Proving Temple's hypothesis for ¹Σg⁺, ³Σu⁺ and ¹Σu⁺ in Li₂H₂⁶⁺ (line with spacings R, 2R/3 and R, R = 1.25 bohr)

Two electrons move in the continuum around fixed nuclei: Li(1), H(1), H(2) and Li(2) lie on a line in that order, with spacings R, 2R/3 and R, where R = 1.25. In atomic units Ĥ = h₁ + h₂ + 1/r₁₂, with h = −∇²/2 − 3/r_Li(1) − 1/r_H(1) − 1/r_H(2) − 3/r_Li(2). Energies omit the nuclear repulsion, 1/0.8333 + 2·3/1.25 + 2·3/2.0833 + 9/3.3333 ≈ 11.580. The point group is D∞h, of whose rotations about the z axis only multiples of 45° are used to sort the states. In each of the sectors ¹Σg⁺ (totally symmetric), ³Σu⁺ (transforming like z) and ¹Σu⁺, the levels are E₀ ≤ E₁ ≤ …, with each multiplet counted once. How much repulsion must a bound on E₁ keep for Temple's inequality to bound E₀?

Bounds are rounded outwards (lower ones and ρ down, upper ones up). Gaps and widths come from the printed numbers, and the gaps are rounded up.

For a normalized ψ of K symmetrized correlated Gaussians, λ = ⟨Ĥ⟩ is an upper bound and r = (Ĥ − λ)ψ is the residual. If λ < ρ ≤ E₁, then (Ĥ − E₀)(Ĥ − ρ) ≥ 0, which gives Temple's E₀ ≥ λ − ‖r‖²/(ρ − λ). Even with half its kinetic energy, h is certified to stay above −14. So with T the electrons' kinetic energy and any s > 0, Ĥ + c ≥ (T + s)/2 for c = 28 + s/2. Dividing the product by Ĥ + c discounts the residual's short wavelengths, and gives the weighted bound E₀ ≥ λ − μ(ρ + c)/(ρ − λ) for a certified μ ≥ 2⟨r|(T + s)⁻¹|r⟩. Both norms are rounded up far enough to cover the rounding of λ.

The states of h below −1.62 are counted by the eigenvalues above 1 of its Birman–Schwinger kernel. Expanding that in 2024 Sturmians, with a bound on the rest, shows that eigenvalue number 25 is at most 0.974, so there are only 24: 6×σg + 4×σu + 3×πu + 2×πg + δg + δu. Gaussian orbitals |i⟩ approximate those, and 2×σu + 2×πu + πg + 2×σg more, marked °, allow for correlation. Bounds on their residuals prove h ≥ Σ eᵢ|i⟩⟨i| − 1.62(1 − P), where P projects on all 34. These are the main ones used below, with their radius about the centre of charge, their mean inverse distance from each kind of centre (which shows where they sit) and their e:

orbital | √⟨r²⟩ | ⟨1/r_Li(1)⟩ | ⟨1/r_H(1)⟩ | e
1σg | 1.68 | 1.59 | 0.71 | −6.746
1σu | 1.70 | 1.64 | 0.67 | −6.716
2σg | 1.04 | 0.73 | 1.43 | −4.862
2σu | 1.5 | 0.79 | 1.05 | −3.373
3σg | 2.3 | 0.51 | 0.56 | −2.790
3σu | 2.7 | 0.57 | 0.43 | −2.611
5σg | 2.4 | 0.59 | 0.55 | −1.719
5σu° | 2.5 | 1.10 | 0.54 | −1.330
8σg° | 2.4 | 1.43 | 0.65 | −0.543
6σu° | 2.3 | 1.05 | 0.87 | −0.459

Without repulsion a configuration has its bare energy, the sum of its e. A state with an electron outside P is only known to lie above −6.746 − 1.62 = −8.366, a ceiling on every bound from these orbitals. Bazley's projection restores part of the repulsion: by Cauchy–Schwarz, 1/r₁₂ is at least the operator that is (Q r₁₂ Q)⁻¹ on a set Q of configurations and 0 elsewhere, so that replacement lowers every level. A bound is set either by an eigenvalue of the matrix inside Q or by something left outside. Q starts from the lowest two configurations. Each later step adds the lowest one outside if that holds the bound down, and otherwise the one that gains most at that step. The first few give a certificate: with their bare energies D on a diagonal and a rounded matrix M ≥ Q r₁₂ Q, completing squares in D + M⁻¹ − x leaves as many negative ones as there are eigenvalues below x. That is done with the exact M⁻¹ and shown rounded, without terms under 0.0005, and rounding M and x can leave it a little below the table's row for the same configurations. The conclusions use each table's last row, and not these short certificates. Each table also shows how far below λ the two bounds on E₀ fall with that ρ, rounded up.

¹Σg⁺ has 8·9/2 (σg⊗σg) + 6·7/2 (σu⊗σu) + 5·6/2 (πu⊗πu) + 3·4/2 (πg⊗πg) + 1·2/2 (δg⊗δg) + 1·2/2 (δu⊗δu) = 80 configurations. With K = 256 (84 s), λ = −13.1418482, ‖r‖² = 0.331, s = 5, c = 30.5 and μ = 6.45×10⁻⁷.

added to Q | its bare energy | ρ set by | ρ | ρ − λ | Temple gap | weighted gap
nothing |  | (1σu)² | −13.432 | −0.2901518 | no bound | no bound
(1σg)² | −6.746 − 6.746 = −13.492 | Q's matrix | −12.988 | 0.1538482 | 2.16 | 0.0000735
(1σu)² | −6.716 − 6.716 = −13.432 | Q's matrix | −12.145 | 0.9968482 | 0.333 | 0.0000119
1σg 2σg | −6.746 − 4.862 = −11.608 | Q's matrix | −12.127 | 1.0148482 | 0.327 | 0.0000117
1σu 3σu | −6.716 − 2.611 = −9.327 | Q's matrix | −12.116 | 1.0258482 | 0.323 | 0.0000116
1σg 3σg | −6.746 − 2.790 = −9.536 | Q's matrix | −12.102 | 1.0398482 | 0.319 | 0.0000115
1σu 5σu° | −6.716 − 1.330 = −8.046 | Q's matrix | −12.090 | 1.0518482 | 0.315 | 0.0000113
all 80 |  | Q's matrix | −11.970 | 1.1718482 | 0.283 | 0.0000102

In this order it takes one configuration to lift ρ above λ. For the first three, with x = −12.129:

rows of M | rows of M⁻¹, to four decimals | diagonal of D + M⁻¹ − x
1.985  −1.234  0.107 | 0.8227  0.5183  0.0606 | −0.5403
−1.234  2.003  −0.379 | 0.5183  0.8467  0.1484 | −0.4563
0.107  −0.379  1.789 | 0.0606  0.1484  0.5868 | 1.1078

The quadratic form is about 1.108(v₃ + 0.055v₁ + 0.134v₂)² − 0.544(v₁ − 0.939v₂)² + 0.0027v₂². Outside Q nothing is below 1σu 2σu at −10.089, so E₁ ≥ −12.129, against the table's −12.127.

³Σu⁺ has 8·6 (σg⊗σu) + 5·3 (πu⊗πg) + 1·1 (δg⊗δu) = 64 configurations. With K = 128 (22 s), λ = −13.1410361, ‖r‖² = 0.429, s = 5, c = 30.5 and μ = 2.33×10⁻⁶.

added to Q | its bare energy | ρ set by | ρ | ρ − λ | Temple gap | weighted gap
nothing |  | 1σu 2σg | −11.578 | 1.5630361 | 0.275 | 0.0000283
1σg 1σu | −6.746 − 6.716 = −13.462 | 1σu 2σg | −11.578 | 1.5630361 | 0.275 | 0.0000283
1σu 2σg | −6.716 − 4.862 = −11.578 | Q's matrix | −11.047 | 2.0940361 | 0.205 | 0.0000217
1σg 2σu | −6.746 − 3.373 = −10.119 | Q's matrix | −11.026 | 2.1150361 | 0.203 | 0.0000215
2σg 2σu | −4.862 − 3.373 = −8.235 | Q's matrix | −11.016 | 2.1250361 | 0.202 | 0.0000214
2σg 3σu | −4.862 − 2.611 = −7.473 | Q's matrix | −11.014 | 2.1270361 | 0.202 | 0.0000214
2σg 5σu° | −4.862 − 1.330 = −6.192 | Q's matrix | −11.011 | 2.1300361 | 0.202 | 0.0000214
all 64 |  | Q's matrix | −11.001 | 2.1400361 | 0.201 | 0.0000213

Dropping the repulsion already gives ρ > λ. For the first three, with x = −11.027:

rows of M | rows of M⁻¹, to four decimals | diagonal of D + M⁻¹ − x
3.228  −0.337  0.250 | 0.3170  0.0484  −0.0272 | −2.1180
−0.337  1.924  −0.501 | 0.0484  0.5630  0.1334 | 0.0120
0.250  −0.501  2.023 | −0.0272  0.1334  0.5307 | 1.4387

The quadratic form is about −2.118(v₁ − 0.023v₂ + 0.013v₃)² + 1.439(v₃ + 0.092v₂)² + 0.0008v₂². Outside Q nothing is below 1σu 3σg at −9.506, so E₁ ≥ −11.027, against the table's −11.026.

¹Σu⁺ has 8·6 (σg⊗σu) + 5·3 (πu⊗πg) + 1·1 (δg⊗δu) = 64 configurations. With K = 256 (80 s), λ = −11.8388434, ‖r‖² = 0.321, s = 5, c = 30.5 and μ = 3.25×10⁻⁶.

added to Q | its bare energy | ρ set by | ρ | ρ − λ | Temple gap | weighted gap
nothing |  | 1σu 2σg | −11.578 | 0.2608434 | 1.24 | 0.0002358
1σg 1σu | −6.746 − 6.716 = −13.462 | 1σu 2σg | −11.578 | 0.2608434 | 1.24 | 0.0002358
1σu 2σg | −6.716 − 4.862 = −11.578 | Q's matrix | −10.984 | 0.8548434 | 0.376 | 0.0000742
1σg 2σu | −6.746 − 3.373 = −10.119 | Q's matrix | −10.939 | 0.8998434 | 0.357 | 0.0000707
1σu 5σg | −6.716 − 1.719 = −8.435 | Q's matrix | −10.937 | 0.9018434 | 0.356 | 0.0000705
1σu 8σg° | −6.716 − 0.543 = −7.259 | Q's matrix | −10.934 | 0.9048434 | 0.355 | 0.0000703
1σg 6σu° | −6.746 − 0.459 = −7.205 | Q's matrix | −10.931 | 0.9078434 | 0.354 | 0.0000701
all 64 |  | Q's matrix | −10.904 | 0.9348434 | 0.344 | 0.0000682

Dropping the repulsion already gives ρ > λ. For the first three, with x = −10.94:

rows of M | rows of M⁻¹, to four decimals | diagonal of D + M⁻¹ − x
0.761  −0.198  −0.061 | 1.3696  0.1831  0.0981 | −1.1524
−0.198  1.794  −0.584 | 0.1831  0.6424  0.1990 | 0.0044
−0.061  −0.584  1.941 | 0.0981  0.1990  0.5782 | 1.3992

The quadratic form is about 1.399(v₃ + 0.070v₁ + 0.142v₂)² − 1.159(v₁ − 0.146v₂)² + 0.0008v₂². Outside Q nothing is below 1σu 3σg at −9.506, so E₁ ≥ −10.94, against the table's −10.939.

Below, E₀ is enclosed by λ and the smallest gap. Separate Ritz calculations bound E₁ from above. The width of E₀'s enclosure is given relative to the ionization energy (the ion's ground energy, from a separate trial function, less this level's upper bound: −6.745 + 13.141 = 6.396 for ¹Σg⁺, −6.745 + 13.141 = 6.396 for ³Σu⁺, −6.745 + 11.838 = 5.093 for ¹Σu⁺).

sector | leading configurations of E₀ → E₁ (uncertified) | E₀ | width | E₁ | E₁ − E₀
¹Σg⁺ | (1σg)² (52%) → (1σu)² (47%) | [−13.1418584, −13.1418482] | 0.00016% | [−11.97, −11.836] | [1.171, 1.306]
³Σu⁺ | 1σg 1σu (over 99%) → 1σu 2σg (98%) | [−13.1410574, −13.1410361] | 0.00033% | [−11.001, −10.990] | [2.140, 2.152]
¹Σu⁺ | 1σg 1σu (91%) → 1σu 2σg (88%) | [−11.8389116, −11.8388434] | 0.0013% | [−10.904, −10.850] | [0.934, 0.989]

The second Ritz value of ψ's Gaussians, −10.986 in ³Σu⁺, is above E₁ and would be a false ρ. The lowest triplet is ³Σu⁺, as the same methods give ³Σg⁺ ≥ −11.033, ³Πu ≥ −9.662, ³Πg ≥ −9.636 and at least −8.601 in every other sector.